Bottom of the lowest band, from local energies, in a hexagonal lattice with space group P6₃/mmc

A particle in the infinite continuum has H = −∇² + V, where

V = −0.6 C₁ − 0.8 C₂
C₁ = [sin x − sin y − sin(x − y)] sin z
C₂ = [cos x + cos y + cos(x − y)] cos 2z

The coordinates are the phases bᵢ·r of the cell's reciprocal basis, so ∇² = ∂x² + ∂x∂y + ∂y² + 0.25∂z², with energies in units of ħ²b₁²/2m. Reciprocal vectors G = (h, j, l) have integer entries, and |G|² = h² + hj + j² + 0.25l². Bound the least energy E₀, which is measured from V's mean.

Bounds are rounded outwards (lower ones down, upper ones up). Percentages come from the printed numbers.

Term by term V ≥ −(0.6×3 + 0.8×3) = −4.2, and subdividing the cell proves V ≥ v = −2.76. To improve on E₀ ≥ −2.76, write H = (∇ + ∇S)†·(∇ + ∇S) + ε, with S real and periodic. Here ε = V + ∇²S − |∇S|² is the local energy of exp(−S). The first term is nonnegative and annihilates exp(−S), so min ε ≤ E₀ ≤ max ε (Barta).

Build S from C₁ and C₂. Each symmetrized wave C below has −∇²C = tC, so its coefficient in ∇Cᵢ·∇Cⱼ is that in CᵢCⱼ times (tᵢ + tⱼ − t)/2.

wave | t | size at most
C₁ | 1.25 | 3
C₂ | 2 | 3
C₃ = cos x + cos y + cos(x − y) | 1 | 3
C₄ = cos 2z | 1 | 1
C₅ = cos(2x − y) + cos(x − 2y) + cos(x + y) | 3 | 3
C₆ = [sin x − sin y − sin(x − y)] sin 3z | 3.25 | 3
C₇ = cos 2x + cos 2y + cos(2x − 2y) | 4 | 3
C₈ = [cos(2x − y) + cos(x − 2y) + cos(x + y)] cos 2z | 4 | 3
C₉ = cos 4z | 4 | 1
C₁₀ = [sin 2x − sin 2y − sin(2x − 2y)] sin z | 4.25 | 3
C₁₁ = [cos 2x + cos 2y + cos(2x − 2y)] cos 2z | 5 | 3
C₁₂ = [cos x + cos y + cos(x − y)] cos 4z | 5 | 3
C₁₃ = [sin 2x − sin 2y − sin(2x − 2y)] sin 3z | 6.25 | 3
C₁₄ = [cos(2x − y) + cos(x − 2y) + cos(x + y)] cos 4z | 7 | 3
C₁₅ = [cos 2x + cos 2y + cos(2x − 2y)] cos 4z | 8 | 3

C₁² = 3/4 − (1/2) C₃ − (3/4) C₄ + (1/2) C₂ + (1/2) C₅ − (1/4) C₇ − (1/2) C₈ + (1/4) C₁₁, so |∇C₁|² = 15/16 − (3/8) C₃ − (9/16) C₄ + (1/8) C₂ − (1/8) C₅ + (3/16) C₇ + (3/8) C₈ − (5/16) C₁₁
C₁C₂ = (1/2) C₁ − (1/2) C₆ − (1/4) C₁₀ + (1/4) C₁₃, so ∇C₁·∇C₂ = (1/2) C₁ + (1/8) C₁₀ − (3/8) C₁₃
C₂² = 3/4 + (1/2) C₃ + (1/2) C₅ + (1/4) C₇ + (3/4) C₉ + (1/2) C₁₂ + (1/2) C₁₄ + (1/4) C₁₅, so |∇C₂|² = 3/2 + (3/4) C₃ + (1/4) C₅ − (1/4) C₁₂ − (3/4) C₁₄ − (1/2) C₁₅

For S = s₁C₁ + s₂C₂, ε has mean −0.9375 s₁² − 1.5 s₂², and its terms include C₁ times −0.6 − 1.25 s₁ − s₁s₂ and C₂ times −0.8 − 2 s₂ − 0.125 s₁².

The coefficients −0.48 and −0.4 would make ∇²S cancel V. Tuned for a term-by-term estimate, S = −0.34 C₁ − 0.24 C₂ gives
ε = −0.194775 − 0.2566 C₁ − 0.33445 C₂ + 0.00015 C₃ + 0.065025 C₄ + 0.00005 C₅ − 0.021675 C₇ − 0.04335 C₈ − 0.0204 C₁₀ + 0.036125 C₁₁ + 0.0144 C₁₂ + 0.0612 C₁₃ + 0.0432 C₁₄ + 0.0288 C₁₅.
The waves add up to at most 2.6463 in size, so E₀ ≥ −2.842, which is no better than v.

Tuned for the true minimum, S = −0.38 C₁ − 0.28 C₂ gives
ε = −0.252975 − 0.2314 C₁ − 0.25805 C₂ − 0.00465 C₃ + 0.081225 C₄ − 0.00155 C₅ − 0.027075 C₇ − 0.05415 C₈ − 0.0266 C₁₀ + 0.045125 C₁₁ + 0.0196 C₁₂ + 0.0798 C₁₃ + 0.0588 C₁₄ + 0.0392 C₁₅.
At (π, π/2, 3π/2), ε ≈ −0.926, and subdivision proves −0.978 ≤ ε ≤ 0.73 everywhere.

Since min ε is concave in S, it can be maximized numerically, and then proved by subdivision. The listed waves join S in order of their terms' sizes in the last ε above. The shortfall is measured from the upper end of −0.6125 ≤ E₀ ≤ −0.6124, which Ritz's method and a Schur complement give in 778 fully symmetric functions (the ground state is positive, so it has that symmetry).

waves in S | rounded coefficients of C₁, C₂ | E₀ ≥ | relative shortfall | time
C₁ and C₂ | −0.37, −0.27 | −0.976 | 59% | 0.2 s
+ C₁₃, C₁₄ | −0.40, −0.35 | −0.841 | 37% | 3.9 s
+ C₈, C₁₁, C₁₅ | −0.44, −0.35 | −0.792 | 29% | 0.7 s
+ C₃, C₄, C₅, C₆, C₇, C₉, C₁₀, C₁₂ | −0.50, −0.35 | −0.692 | 13% | 0.7 s
+ 15 more from the previous row's ε | −0.56, −0.36 | −0.640 | 4.5% | 1.4 s

Add one wave to C₁ and C₂ and optimize again, for six of the 13 others. C₄ with a rounded coefficient of 0.057 gives E₀ ≥ −0.919 (removing 16% of the shortfall), C₈ with −0.030 gives −0.898 (21%), C₁₃ with 0.0063 gives −0.923 (15%) and C₁₄ with 0.022 gives −0.917 (16%). C₁₁ and C₁₅ each remove little or nothing.

Second-order perturbation theory gives −0.6²×(3/4)/1.25 − 0.8²×(3/4)/2 ≈ −0.4560, which is provably too high, by about 26% of |E₀|.